Where Temple's bound loses for ¹A₁g, ³Eu and ¹B₁g in He₄H⁷⁺ (centred square, R = 2.5 bohr)

Two electrons move in the continuum around fixed nuclei: He(1), He(2), He(3) and He(4) go round a square, at a distance R from H at its centre, where R = 2.5. In atomic units Ĥ = h₁ + h₂ + 1/r₁₂, with h = −∇²/2 − 1/r_H − 2/r_He(1) − 2/r_He(2) − 2/r_He(3) − 2/r_He(4). Energies omit the nuclear repulsion, 4·2/2.5 + 4·4/3.536 + 2·4/5 ≈ 9.325. The point group is D4h, with H at (0, 0, 0) and He(1) at (2.50, 0, 0) and the others placed by symmetry. In each of the sectors ¹A₁g (totally symmetric), ³Eu (transforming like x) and ¹B₁g (transforming like x² − y²), the levels are E₀ ≤ E₁ ≤ …, with each multiplet counted once. How is a trial function's residual spread over kinetic energy, and what does weighting it gain?

Bounds are rounded outwards (lower ones and ρ down, upper ones up), and gaps and percentages come from the printed numbers. Gaps, w and w·m are rounded up, and shares of ‖r‖² down.

Certified lower bounds on the levels of h include −4.057 (1a₁g), −3.962 (1eu), −3.916 (1b₁g) and −3.425 (2a₁g). Their sums bound the levels of Ĥ, as the repulsion is positive. Bazley's projection, 1/r₁₂ ≥ (Q r₁₂ Q)⁻¹ with Q spanned by the pairs of 19 orbitals, restores part of it:

sector | some low configurations without repulsion | Bazley's E₀ ≥ | Bazley's E₁ ≥
¹A₁g | (1a₁g)² −8.114, (1eu)² −7.924, (1b₁g)² −7.832 | −7.799 | −7.614
³Eu | 1a₁g 1eu −8.019, 1eu 1b₁g −7.878, 1eu 2a₁g −7.387 | −7.764 | −7.616
¹B₁g | 1a₁g 1b₁g −7.973, (1eu)² −7.924, 1b₁g 2a₁g −7.341 | −7.732 | −7.147

For a normalized ψ of K symmetrized correlated Gaussians, λ = ⟨Ĥ⟩ is an upper bound and r = (Ĥ − λ)ψ is the residual. If λ < ρ ≤ E₁, then (Ĥ − E₀)(Ĥ − ρ) ≥ 0, which gives Temple's E₀ ≥ λ − ‖r‖²/(ρ − λ). Even with half its kinetic energy, h is certified to stay above −9.1. So with T the electrons' kinetic energy and any s > 0, Ĥ + c ≥ (T + s)/2 for c = 18.2 + s/2. Dividing the product by Ĥ + c discounts the residual's short wavelengths, and gives the weighted bound E₀ ≥ λ − μ(ρ + c)/(ρ − λ) for a certified μ ≥ 2⟨r|(T + s)⁻¹|r⟩. Both norms are rounded up far enough to cover the rounding of λ.

Both norms come from m(t) = ⟨r|exp(−tT)|r⟩, in which kinetic energies above about 1/t are damped: ‖r‖² = m(0), and μ must be at least 2∫exp(−st)m(t)dt over t > 0. That integrand is convex, so trapezoids overestimate it, and any μ ≥ Σ w·m will do. The weight w is exp(−st) times the lengths of the intervals beside t, with 2/s for the unbounded one. Each sector's first table has m for several bases, and that sum for the largest, all rounded up. Its second compares some smaller bases' gaps with their error, estimated by the height δ of their λ above the best one.

¹A₁g has ρ = −7.614, s = 5 and c = 20.7:

t | m, K = 8 | m, K = 32 | m, K = 128 | w | w·m
0 | 4.72 | 1.31 | 0.168 | 5.00×10⁻⁶ | 8.40×10⁻⁷
5×10⁻⁶ | not computed | not computed | 0.0203 | 2.00×10⁻⁵ | 4.06×10⁻⁷
2×10⁻⁵ | not computed | not computed | 0.00877 | 9.50×10⁻⁵ | 8.34×10⁻⁷
0.0001 | not computed | 0.349 | 0.00309 | 0.000480 | 1.49×10⁻⁶
0.0005 | 2.43 | 0.103 | 0.000765 | 0.00190 | 1.46×10⁻⁶
0.002 | 1.26 | 0.0381 | 0.000234 | 0.00941 | 2.21×10⁻⁶
0.01 | 0.358 | 0.0102 | 6.63×10⁻⁵ | 0.0457 | 3.03×10⁻⁶
0.05 | 0.0644 | 0.00201 | 1.82×10⁻⁵ | 0.148 | 2.70×10⁻⁶
0.2 | 0.0139 | 0.000382 | 3.56×10⁻⁶ | 0.203 | 7.23×10⁻⁷

The sum is at most 1.37×10⁻⁵. With μ = 1.37×10⁻⁵ and λ = −7.794519 the gap is 1.37×10⁻⁵·13.086/0.180519 ≤ 0.000994, against Temple's 0.168/0.180519 ≤ 0.931. So E₀ ∈ [−7.795513, −7.794519].

K | λ | δ | ‖r‖² | μ | Temple gap/δ | weighted gap/δ
2 | −7.627 | 0.168 | 8.37 | 0.183 | 3832 | 1096
4 | −7.706 | 0.0885 | 6.07 | 0.0680 | 746 | 109
8 | −7.767 | 0.0275 | 4.72 | 0.0477 | 1122 | 148
16 | −7.7892 | 0.00532 | 2.47 | 0.00999 | 2650 | 140

³Eu has ρ = −7.616, s = 5 and c = 20.7:

t | m, K = 8 | m, K = 32 | m, K = 128 | w | w·m
0 | 3.29 | 1.49 | 0.256 | 5.00×10⁻⁶ | 1.28×10⁻⁶
5×10⁻⁶ | not computed | not computed | 0.0509 | 2.00×10⁻⁵ | 1.02×10⁻⁶
2×10⁻⁵ | not computed | not computed | 0.0178 | 9.50×10⁻⁵ | 1.70×10⁻⁶
0.0001 | not computed | 0.424 | 0.00520 | 0.000480 | 2.50×10⁻⁶
0.0005 | 0.957 | 0.128 | 0.00161 | 0.00190 | 3.06×10⁻⁶
0.002 | 0.329 | 0.0436 | 0.000524 | 0.00941 | 4.94×10⁻⁶
0.01 | 0.0923 | 0.0107 | 0.000129 | 0.0457 | 5.90×10⁻⁶
0.05 | 0.0230 | 0.00252 | 3.31×10⁻⁵ | 0.148 | 4.90×10⁻⁶
0.2 | 0.00571 | 0.000643 | 5.78×10⁻⁶ | 0.203 | 1.18×10⁻⁶

The sum is at most 2.65×10⁻⁵. With μ = 2.65×10⁻⁵ and λ = −7.76083 the gap is 2.65×10⁻⁵·13.084/0.14483 ≤ 0.00240, against Temple's 0.256/0.14483 ≤ 1.77. So E₀ ∈ [−7.76323, −7.76083].

K | λ | δ | ‖r‖² | μ | Temple gap/δ | weighted gap/δ
2 | −7.626 | 0.135 | 8.38 | 0.180 | 6207 | 1745
4 | −7.701 | 0.0598 | 5.63 | 0.0539 | 1108 | 139
8 | −7.731 | 0.0298 | 3.29 | 0.0155 | 960 | 59

¹B₁g has ρ = −7.147, s = 5 and c = 20.7:

t | m, K = 8 | m, K = 32 | m, K = 128 | w | w·m
0 | 2.63 | 0.623 | 0.0921 | 1.00×10⁻⁶ | 9.21×10⁻⁸
1×10⁻⁶ | not computed | not computed | 0.0128 | 5.00×10⁻⁶ | 6.40×10⁻⁸
5×10⁻⁶ | not computed | not computed | 0.00455 | 1.90×10⁻⁵ | 8.65×10⁻⁸
2×10⁻⁵ | not computed | 0.155 | 0.00177 | 9.50×10⁻⁵ | 1.69×10⁻⁷
0.0001 | not computed | 0.0573 | 0.000565 | 0.000480 | 2.72×10⁻⁷
0.0005 | 0.557 | 0.0201 | 0.000156 | 0.00190 | 2.97×10⁻⁷
0.002 | 0.219 | 0.00671 | 4.99×10⁻⁵ | 0.00941 | 4.70×10⁻⁷
0.01 | 0.0687 | 0.00164 | 1.41×10⁻⁵ | 0.0457 | 6.45×10⁻⁷
0.05 | 0.0163 | 0.000394 | 3.29×10⁻⁶ | 0.148 | 4.87×10⁻⁷
0.2 | 0.00361 | 7.62×10⁻⁵ | 5.75×10⁻⁷ | 0.203 | 1.17×10⁻⁷

The sum is at most 2.70×10⁻⁶. With μ = 2.70×10⁻⁶ and λ = −7.7290662 the gap is 2.70×10⁻⁶·13.553/0.5820662 ≤ 0.0000629, against Temple's 0.0921/0.5820662 ≤ 0.159. So E₀ ∈ [−7.7291291, −7.7290662].

K | λ | δ | ‖r‖² | μ | Temple gap/δ | weighted gap/δ
2 | −7.625 | 0.104 | 8.39 | 0.177 | 169 | 48
4 | −7.696 | 0.0331 | 5.77 | 0.0506 | 318 | 38
8 | −7.7227 | 0.00637 | 2.63 | 0.0108 | 717 | 40
16 | −7.7279 | 0.00117 | 1.53 | 0.00214 | 2251 | 43
32 | −7.72892 | 0.000146 | 0.623 | 0.000305 | 7333 | 49

At most 2.72 m(t) of ‖r‖² can lie at kinetic energies T < 1/t, so the rest lies higher. That share is shown for the largest basis, using a lower bound on its ‖r‖². The table also gives the factors by which the error and the two norms fall as K grows, and the enclosure's width relative to the ionization energy (the ion's ground energy, from a separate trial function, less this level's upper bound: −4.057 + 7.794 = 3.737 for ¹A₁g, −4.057 + 7.760 = 3.703 for ³Eu, −4.057 + 7.729 = 3.672 for ¹B₁g).

sector | share of ‖r‖² | K | δ falls by | μ by | ‖r‖² by | width | seconds for the largest basis
¹A₁g | 1 − 2.72·0.00877/0.167 ≥ 85% at T > 50000 | 4 → 16 | 17 | 6.8 | 2.5 | 0.027% | 100
³Eu | 1 − 2.72·0.0178/0.255 ≥ 81% at T > 50000 | 2 → 8 | 4.5 | 12 | 2.5 | 0.065% | 55
¹B₁g | 1 − 2.72·0.00455/0.0919 ≥ 86% at T > 200000 | 8 → 32 | 44 | 35 | 4.2 | 0.0017% | 110